Grand potential of free fermions on the triangular lattice with third neighbours at T = 1/2

The infinite triangular lattice with third neighbours has a site at each integer (r₁,r₂). Bonds join sites that differ by (1,0), (0,1), (2,0), (1,−1), (0,2) or (2,−2). Spinless fermions hop with the one-particle matrix h, whose elements are −1 on every bond, with site energies 1 measured from the chemical potential. With Boltzmann's constant 1, bound W = 1/2 − T ln 2 − Ω, where Ω is the grand potential per site.

Bounds are rounded outwards (lower ones down, upper ones up), and the gaps between them come from the printed numbers.

Over h's eigenvalues ε, Ω = ⟨ε⟩/2 − T⟨ln 2cosh(ε/2T)⟩. So W is the mean of g(x) = (1/2) ln cosh(√x) over the spectrum of x = h². As a sum of T ln(1 + x/ν²) over Matsubara frequencies ν, g has derivatives of alternating sign. The largest absolute row sum of h is 13, so x ≤ 169.

Summing the squares in a row of hᵏ gives the diagonal of h²ᵏ.
h²: 13×1² = 13; h⁴: 13² + 6×6² + 30×2² + 12×1² = 517; h⁶: 6×48² + 6×39² + 12×21² + 12×15² + 6×12² + 6×10² + 24×6² + 5² + 30×3² + 6×1² = 33571.

For k = 0, 1, …, the moments mₖ = ⟨xᵏ⟩ begin 1, 13, 517, 33571, 2779813, 259945933, 25914750379, 2680879385575. The means of (169 − x)xᵏ begin 156, 1680, 53802, 2893686, 209842464, 18016112298.

A Gauss, Radau or Lobatto rule replaces the spectrum by a few weighted nodes with the same moments up to order K, fixing none, one or both ends of x's range as nodes. The others are the roots of a polynomial that is orthogonal under the weight which vanishes at those ends. The rule integrates a Hermite interpolant of g, whose remainder has one sign, so rules with a node at 0 give lower bounds and the others upper bounds.
K = 1: Lobatto gives (12/13) g(0) + (1/13) g(169), so W ≥ 0.473.
   Gauss gives g(13), so W ≤ 1.457.
K = 2: Radau gives (348/517) g(0) + (169/517) g(517/13), so W ≥ 0.917.
   Radau gives 0.9859 g(140/13) + (29/2057) g(169) ≈ 1.277 + 0.087, so W ≤ 1.364.
K = 3: Lobatto gives 0.6127 g(0) + 0.38298 g(1281/40) + 0.004349 g(169) ≈ 0 + 0.9509 + 0.0268, so W ≥ 0.977.
   Gauss, from the roots of 58x² − 4475x + 28189, gives 0.90397 g(6.9198) + 0.09603 g(70.24) ≈ 0.8780 + 0.3691, so W ≤ 1.248.
K = 4: Radau, from the roots of 28189x² − 3130227x + 51691880, gives 0.4947 g(0) + 0.46564 g(20.182) + 0.03965 g(90.86) ≈ 0 + 0.8846 + 0.1752, so W ≥ 1.059.
   Radau, from the roots of 154742x² − 10028546x + 54631591, gives 0.8707 g(6.004) + 0.12777 g(58.804) + 0.001533 g(169) ≈ 0.7682 + 0.4456 + 0.0094, so W ≤ 1.224.

Gaps are relative to the last row's midpoint, W ≈ 1.14, and some odd K are skipped.
K | W ≥ | W ≤ | gap/W
5 | 1.074 | 1.180 | 9.3%
6 | 1.106 | 1.173 | 5.9%
7 | 1.112 | 1.159 | 4.1%
8 | 1.124 | 1.156 | 2.8%
10 | 1.132 | 1.147 | 1.3%
12 | 1.1359 | 1.1431 | 0.63%
14 | 1.1375 | 1.1411 | 0.32%
16 | 1.1384 | 1.1402 | 0.16%
18 | 1.13881 | 1.13972 | 0.080%
20 | 1.13901 | 1.13948 | 0.041%
These rules and 20 exact moments took 0.2 s. The high-temperature series begins 13/4 − 517/24 + 33571/90 − 47256821/5040 ≈ −9022, with growing terms. Over a range of T, K = 8 gives:
T | W ≥ | W ≤
2 | 0.630666 | 0.630707
1 | 0.9118 | 0.9153
1/2 | 1.124 | 1.156
1/4 | 1.242 | 1.317
1/8 | 1.302 | 1.403

Now reverse the hopping's sign on the (0,2) bonds.
h²: 13×1² = 13; h⁴: 13² + 2×6² + 2×5² + 4×3² + 34×2² + 6×1² = 469; h⁶: 2×48² + 4×45² + 2×33² + 31² + 4×24² + 8×15² + 8×12² + 2×10² + 12×9² + 18×6² + 34×3² + 4×2² + 6×1² = 23251.
The moments become 1, 13, 469, 23251, 1347109, 85616653, …, first differing at m₂. With the same K for both models, it takes K = 10 to prove that this raises Ω, by W ≤ 1.130 against the old bound, W ≥ 1.132.